A Delsarte–Yudin test of the axes through the matrices of the alternating group on 6 objects as a ground state of exp(−r²) on ℝP²⁴

N = 360 undirected axes in ℝ²⁵ act as classical particles. Two at an angle θ have the distance r = sin θ. The energy E sums exp(−r²) over all 64620 pairs, and E₀ is its minimum. The candidate is the axes through all even permutations of 6 objects, as orthogonal 5×5 matrices on the vectors of zero sum, scaled to unit Frobenius norm.

Bounds are rounded outwards (lower ones down, upper ones up). Unlike other decimals, differences from a bound (also as percentages) use its printed value.

If g⁻¹g′ fixes j points, the inner product of g and g′ is (j − 1)/5. Besides the identity, the group has 130 elements with j = 0, 144 elements with j = 1, 45 elements with j = 2, 40 elements with j = 3. For axes these inner products are squared.

With t = cos²θ, a pair has f(t) = exp(t − 1). The zonal polynomials of ℝP²⁴ are P₁ = (25t − 1)/24, P₂ = (261t² − 54t + 1)/208, P₃ = (9889t³ − 4495t² + 435t − 5)/5824, P₄ = (12617t⁴ − 9548t³ + 2046t² − 124t + 1)/4992, … Decimals are calculated from unrounded values, and then rounded.
t | partners n | f | P₁ | P₂ | P₃ | P₄
0 | 144 | 0.3678794 | −1/24 | 1/208 | −5/5824 | 1/4992
1/25 | 175 | 0.3828929 | 0 | −29/8125 | 1426/1421875 | −99/390625
4/25 | 40 | 0.4317105 | 1/8 | −599/130000 | −0.0017113 | 0.00054040
So E/N = ½ Σ n f = 68.62466. The candidate's structure factors S_k = 1 + Σ n P_k are S₁ = 0, S₂ = 2871/3250, S₃ = 0.98343, S₄ = 1.0061, so it's a 1-design. Any configuration's S_k are sums of squares, and for h = Σ c_k P_k,
2E/N = 360c₀ − h(1) + Σ n (f − h) + Σ_(k≥1) c_k S_k.
A bound needs h ≤ f and c₁, c₂, … ≥ 0.

Interpolating f at its own 0, 1/25, 1/25, 4/25, 4/25 gives Newton coefficients 0.3678794, 0.3753361, 0.1889191, 0.06512822, 0.01661117, and h = 0.3834619 + 0.3928638 P₁ + 0.1711497 P₂ + 0.04341183 P₃ + 0.00657232 P₄. It proves E₀/N ≥ 68.5244, and misses the candidate by (c₂S₂ + c₃S₃ + c₄S₄)/2 ≈ 0.100.

In an ideal 2-design, the 359 partners would have Σt = 67/5, Σt² = 3/5. Radau quadrature puts them at 0 and the root of 67t − 3, with weights 59.73, 299.27. The divided differences of f at 0, 3/67, 3/67 are
order 0: 0.3678794, 0.384726, 0.384726
order 1: 0.3762399, 0.384726
order 2: 0.1895238
Newton's products expand as
t = 1/25 + (24/25) P₁
t(t − 3/67) = 8/3015 + (1512/9715) P₁ + (208/261) P₂
So h = 0.3834319 + 0.3906869 P₁ + 0.1510381 P₂. The slack f − h = t(t − 3/67)² f⁽³⁾(ξ)/6 is nonnegative, like every derivative of f. Hence E₀/N ≥ (360c₀ − h(1))/2 ≈ (360 × 0.3834319 − 0.9251569)/2, and
68.5551 ≤ E₀/N ≤ 68.6247.

These bounds differ by 0.0696, which is 34% of the 0.207 saved over random positions. Of the slack, under 0.1% comes from t = 1/25, 4.0% from t = 4/25 and 96.0% from S₂.

Lower degrees give 68.545 (degree 1, contacts at 0.037).